Ground state of 15 particles with the Coulomb repulsion 1/r on a ring torus

15 identical classical particles lie on the torus (ρ − 1.5)² + z² = 1 (ρ is the distance from the z axis). Each of the 105 pairs adds v = 1/r, with r the straight-line distance. Enclose the lowest energy E₀ over all configurations.

Bounds are rounded outwards (lower ones down, upper ones up). Gaps come from the printed bounds.

The tangent in r² at r = 3.66 gives v ≥ 0.40983 − 0.010199r² (rounded outwards). All points lie in a ball of squared radius 6.25, so Σ_pairs r² ≤ 1406.25, and E₀ ≥ 28.68. A regular 15-gon at ρ = 2.5 has the distances 1.04, 2.034, 2.939, 3.716, 4.33, 4.755, 4.973. Unrounded, they give v = 0.96195, 0.49172, 0.34026, 0.26913, 0.23094, 0.21029, 0.20110, so E₀ ≤ 40.59.

The best of 600 numerical descents (point group Cs), with its particles grouped by place on the meridian, and with distances and energies from the unrounded positions:
particles | ρ | z | azimuths φ (°) | nearest r | Σv within
7 | 2.11 to 2.35 | 0.52 to 0.79 | 0 45 91 142 188 233 296 | 1.52 to 1.62 | 7.3427
2 | 2.469 | −0.247 | 260 333 | 1.521 | 0.3375
6 | 2.09 to 2.3 | −0.81 to −0.6 | 17 69 116 164 216 296 | 1.57 to 1.64 | 5.1925
Pairs between rows add 4.9855 (1 with 2), 15.2937 (1 with 3), 4.3078 (2 with 3). The total, verified and rounded up, gives E₀ ≤ 37.460.

Let K(x, x′) = Σ_m K_m(s, s′) cos m(φ − φ′), s being the place on the meridian. If each K_m is a positive semidefinite form in a few functions of s, then Σ_ij K, with i = j included, is a sum of squares. Subtracting it and sharing the one-body terms among the pairs gives E₀ ≥ 105 min [v − 2K(x, x′) + W(x) + W(x′)] with W = −K(x, x)/14. With functions adapted to the trial configuration above, a semidefinite program picks K at sampled positions, and the minimum is then bounded rigorously on small cells that cover all positions. Its dual, the relaxed optimum, is a pair distribution that no configuration need have. The table gives its (uncertified) particle count and mean z in zones cut midway between the rows above. Gaps are relative to 15a|v′(a)| = 9.49, with a = 1.58 the median nearest distance.
functions for m = 0, 1, … | relaxed optimum | lower bound | gap | seconds
4 2 1 | 0.26 at 0.33, 14.7 at −0.01, 0.04 at −0.71 | 32.79 | 49% | 5.4
4 3 2 1 1 | 7.18 at 0.53, 3.61 at −0.26, 4.21 at −0.69 | 36.536 | 9.7% | 5.7
6 5 4 3 2 1 1 | 7.51 at 0.67, 0.01 at −0.2, 7.48 at −0.67 | 37.302 | 1.7% | 6.6
10 7 6 5 4 3 3 2 1 1 | 7.5 at 0.66, 0.01 at −0.21, 7.49 at −0.66 | 37.404 | 0.59% | 8.8
12 11 9 8 7 6 5 4 4 3 2 2 1 | 7.5 at 0.66, 0.01 at −0.19, 7.49 at −0.66 | 37.407 | 0.56% | 11

Of the best kernel's gap of 0.053 (with shares from unrounded values), 17% is the trial's Σ_ij K, led by m = 2 (7%) and m = 3 (4%). Passing from sampled positions to whole cells loses 12%, and the rest is pairs above the minimum.

In all, 37.407 ≤ E₀ ≤ 37.460, a gap of 0.56% against the tangent's 93%.